Free energy of the Ising model with couplings of both signs on the square–octagon lattice with two types of bond

The infinite square–octagon lattice has sites A, B, C and D in each cell (x,y). With a bare letter meaning cell 0, the bonds of type 1 are the translates of A–B, A–C, A–D(0,−1), B–D and C–D; those of type 2 are the translates of B–C(−1,0). Each site has a spin + or −, and δᵢⱼ is 1 for equal spins and 0 otherwise. The Boltzmann weight has a factor (2/3)^δᵢⱼ for each bond of type 1 and 3^δᵢⱼ for each bond of type 2. Up to a shift of the energy's zero, that is H = −ΣJσᵢσⱼ with βJ₁ = −0.203 and βJ₂ = 0.549. Z sums these weights on a box of N sites with free boundaries. Bound p = lim (ln Z)/N, which is −βf per site.

Bounds are rounded outwards (lower ones down, upper ones up). Gaps and percentages come from the printed numbers.

The best product state found is uniform. By Gibbs–Bogoliubov, p is at least any state's entropy plus its mean log weight, here ln 2 + (5/8) ln(2/3) + (1/8) ln 3, so p ≥ 0.5770.

Order the sites by y, then x, then letter, and write the weight as a product of one factor W per site, which depends on that site and on a few earlier ones, its shield. Summing over the last site turns its W into a number R(shield), and so on backwards, so each site multiplies Z by between min R and max R. Moving a positive factor from some sites in one W to their translates in another leaves p unchanged, and can make R more even. Each site is numbered 0, and its shield 1, 2, … is the first k of its list, but always includes those before the semicolon, with which it interacts.
A: D(0,−1); C(−1,0), D(1,−1), D(2,−1), D(−1,0), D(3,−1), D(−2,0), D(4,−1)
B: A, C(−1,0); D(1,−1), D(−1,0), D(2,−1), D(−2,0), D(3,−1), D(−3,0)
C: A; B, D(1,−1), D(2,−1), D(−1,0), D(3,−1), D(−2,0), D(4,−1)
D: C, B; D(−1,0), D(−2,0), D(1,−1), D(2,−1), D(−3,0), D(3,−1)
Shield states are listed up to reversing all spins.

With nothing moved, only the sites that interact with site 0 matter.
A: W = (2/3)^δ₀₁, and R = 2/3 + 1 = 5/3 always.
B: W = (2/3)^δ₀₁ · 3^δ₀₂, so R(++) = 2 + 1 = 3, R(+−) = 2/3 + 3 = 11/3.
C: W = (2/3)^δ₀₁, and R = 2/3 + 1 = 5/3 always.
D: W = (2/3)^(δ₀₁ + δ₀₂), so R(++) = 4/9 + 1 = 13/9, R(+−) = 2×2/3 = 4/3.
Hence 5/3 × 3 × 5/3 × 4/3 ≤ e^(4p) ≤ 5/3 × 11/3 × 5/3 × 13/9, and 0.601 ≤ p ≤ 0.673.

At k = 2, move factors from 1,2 of B to 0,2 of A; 1,2 of C to 1,0 of B and 1,2 of D to 0,2 of C.
A: W = (2/3)^δ₀₁ · (13/16)^δ₀₂, so R(++) = 13/24 + 1 = 37/24, R(+−) = 2/3 + 13/16 = 71/48.
B: W = (2/3)^δ₀₁ · 3^δ₀₂ · (16/13)^δ₁₂ · (56/57)^δ₀₁, so R(++) = 1792/741 + 16/13 = 208/57, R(+−) = 112/171 + 3 = 625/171.
C: W = (2/3)^δ₀₁ · (57/56)^δ₁₂ · (13/12)^δ₀₂, so R(++) = 247/336 + 57/56 = 589/336, R(+−) = 2/3 + 13/12 = 7/4.
D: W = (2/3)^(δ₀₁ + δ₀₂) · (12/13)^δ₁₂, and R = 16/39 + 12/13 = 4/3 always.
Hence 71/48 × 208/57 × 7/4 × 4/3 ≤ e^(4p) ≤ 37/24 × 625/171 × 589/336 × 4/3, and 0.633 ≤ p ≤ 0.645.

At k = 3, move factors from 1,2 of A to 3,0 of C; 1,2 of B to 0,2 of A; 1,3 of C to 0,3 of A; 1,2 of C to 1,0 of B and 1,2 of D to 0,2 of C.
A: W = (2/3)^δ₀₁ · (24/25)^δ₁₂ · (13/16)^δ₀₂ · (119/120)^δ₀₃, so R(+++) = 0.5157 + 0.9600 = 1.4757, R(++−) = 0.5200 + 0.9520 = 1.4720, R(+−+) = 0.6611 + 0.8125 = 1.4736, R(+−−) = 0.6667 + 0.8057 = 1.4724.
B: W = (2/3)^δ₀₁ · 3^δ₀₂ · (16/13)^δ₁₂ · (61/62)^δ₀₁, so R(+++) = R(++−) = 976/403 + 16/13 = 1472/403, R(+−+) = R(+−−) = 61/93 + 3 = 340/93.
C: W = (2/3)^δ₀₁ · (25/24)^δ₀₃ · (120/119)^δ₁₃ · (62/61)^δ₁₂ · (13/12)^δ₀₂, so R(+++) = 0.7711 + 1.0249 = 1.7960, R(++−) = 0.7341 + 1.0587 = 1.7928, R(+−+) = 0.7003 + 1.0924 = 1.7927, R(+−−) = 0.66667 + 1.12847 ≈ 1.7951.
D: W = (2/3)^(δ₀₁ + δ₀₂) · (12/13)^δ₁₂, and R = 16/39 + 12/13 = 4/3 always.
Hence, rounding outwards, 1.4720 × 1472/403 × 1.7927 × 4/3 ≤ e^(4p) ≤ 1.4757 × 340/93 × 1.7961 × 4/3, and 0.6383 ≤ p ≤ 0.6397.

Next, arbitrary moved factors are optimized for each side separately, the lower one by a local search. The upper bound is then the Markov entropy decomposition, which replaces the entropy per site by that of a site given its shield. Gaps are relative to Δ = p − 0.5771, the gain over uniformly random states, which is 0.0618 at the midpoint of the best bounds.
k | shield states | p ≥ | p ≤ | gap/Δ | time
1 | 6 | 0.601 | 0.673 | 117% | 0.05 s
2 | 8 | 0.633 | 0.645 | 19% | 0.05 s
3 | 16 | 0.63873 | 0.63915 | 0.68% | 0.07 s
4 | 32 | 0.63888 | 0.63899 | 0.18% | 0.07 s
6 | 128 | 0.6389340 | 0.6389387 | 0.0076% | 0.1 s
8 | 512 | 0.63893627 | 0.63893646 | 0.00031% | 0.3 s

The Bethe approximation, 0.63853, lies 0.66% of Δ below the best lower bound. At k = 8, the upper bound is 0.673 with nothing moved, no better with one-site factors, 0.63893653 with pairs, no better with triples and 0.63893646 with four-site factors, as with all factors.

The local distribution that attains the k = 8 upper bound has, uncertified, ⟨δᵢⱼ⟩ = 0.397 on type 1 and ⟨δᵢⱼ⟩ = 0.750 on type 2, against 0.500 and 0.500 in the product state. With the weight 3^(δᵢⱼ) changed to w^(δᵢⱼ), the bounds on p are these.
w | product state ≥ | k = 8 ≥ | k = 8 ≤
3/2 | 0.490 | 0.52143154 | 0.52143156
2 | 0.526 | 0.56701323 | 0.56701329
5/2 | 0.554 | 0.60555222 | 0.60555234
3 | 0.577 | 0.63893627 | 0.63893646
4 | 0.613 | 0.69472414 | 0.69472448
5 | 0.640 | 0.74030604 | 0.74030652
8 | 0.716 | 0.84167517 | 0.84167595